Quantum Max Cut on a graph with 7 vertices and 10 edges

On 7 qubits, hᵢⱼ = (1 − SWAPᵢⱼ)/2 projects on a singlet. Bound the top eigenvalue λ of Σ hᵢⱼ over the 10 edges 1–2, 1–4, 2–3, 2–5, 3–4, 4–5, 4–6, 4–7, 5–6, 6–7.

Bounds are rounded outwards (lower ones down, upper ones up). Percentages come from the printed bounds, and the share of λ that the matching achieves is rounded down.

Any state's score bounds λ from below. A maximum cut, {1,3,5,7} | {2,4,6}, misses 4–6, and scores 9/2 as a product state. Singlets on the matching 2–3, 4–7, 5–6 leave 1/4 on the other edges, and score 3 + 7/4 = 4.75.

From above, a star of d edges has Σh ≤ (d+1)/2, so the positive parts of 2⟨h⟩ − 1 form a fractional matching. Its dual, yᵢ + yⱼ ≥ 1 with y = 1 on {2,4,6} (0 elsewhere), gives λ ≤ (10 + 3)/2 = 6.5.

Squares of Hermitian operators are nonnegative, and expand by h² = h and {hᵢⱼ, hᵢₖ} = (hᵢⱼ + hᵢₖ − hⱼₖ)/2.
  (2 − (h₁₂ + h₂₃ + h₂₅))² = 4 − 2(h₁₂ + h₂₃ + h₂₅) − 0.5(h₁₃ + h₁₅ + h₃₅), weight 120
  (9 − 4(h₁₄ + h₃₄) − 3(h₄₅ + h₄₇) − h₄₆)² = 81 − 34(h₁₄ + h₃₄) − 27(h₄₅ + h₄₇) − 10h₄₆ − 8h₁₃ − 6(h₁₅ + h₁₇ + h₃₅ + h₃₇) − 2(h₁₆ + h₃₆) − 1.5(h₅₆ + h₆₇) − 4.5h₅₇, weight 7
  (5 − 2h₄₆ − 3(h₅₆ + h₆₇))² = 25 − 10h₄₆ − 13.5(h₅₆ + h₆₇) − 3(h₄₅ + h₄₇) − 4.5h₅₇, weight 17
The weighted sum is ≥ 0, with constant 120×4 + 7×81 + 17×25 = 1472. Dropping non-edges, each coefficient of −h should reach 240:
  1–2, 2–3: 120×2 = 240
  1–4, 3–4: 7×34 = 238, short by 2 each
  2–5: 120×2 = 240
  4–5: 7×27 + 17×3 = 240
  4–6: 7×10 + 17×10 = 240
  4–7: 7×27 + 17×3 = 240
  5–6: 7×1.5 + 17×13.5 = 240
  6–7: 7×1.5 + 17×13.5 = 240
Since h ≤ 1, λ ≤ (1472 + 4)/240 = 6.15.

Diagonalization certifies 5.92983 ≤ λ ≤ 5.92984. Measured from the lower end, the stars are 9.6% off and these squares 3.7%. At level k of a hierarchy, a semidefinite program finds the best sum of squares of degree-k polynomials in Paulis or swaps:
  Pauli level 1 (16 moments): λ ≤ 8.5001, 43% off
  swap level 1 (81 moments): λ ≤ 5.9398, 0.17% off
  Pauli level 2 (81 moments): λ ≤ 5.93076, 0.016% off
  swap level 2 (141 moments, 0.6 s): λ ≤ 5.92984, <0.001% off

Uncertified ⟨h⟩ at swap level 1 (in brackets, the top eigenstate), for one edge of each symmetry class: 0.69 (0.68) on 1–2, 0.66 (0.66) on 1–4, 0.60 (0.59) on 2–5, 0.58 (0.59) on 4–5, 0.10 (0.09) on 4–6, 0.49 (0.50) on 4–7, 0.65 (0.63) on 5–6, 0.82 (0.84) on 6–7.

Total spin 7/2 scores 0. For each lower total spin S, the top eigenvalue, and its bound from swap level 1 with ⟨hS²⟩ = S(S+1)⟨h⟩ imposed:
  S = 5/2, irrep [6,1], dimension 7 − 1 = 6: 3.145; bound 3.145
  S = 3/2, irrep [5,2], dimension 21 − 7 = 14: 5.019; bound 5.030
  S = 1/2, irrep [4,3], dimension 35 − 21 = 14: 5.930; bound 5.933
Only S = 1/2 has a bound reaching λ.

By the printed squares alone, the matching achieves 4.75/6.15 ≥ 77.2% of λ.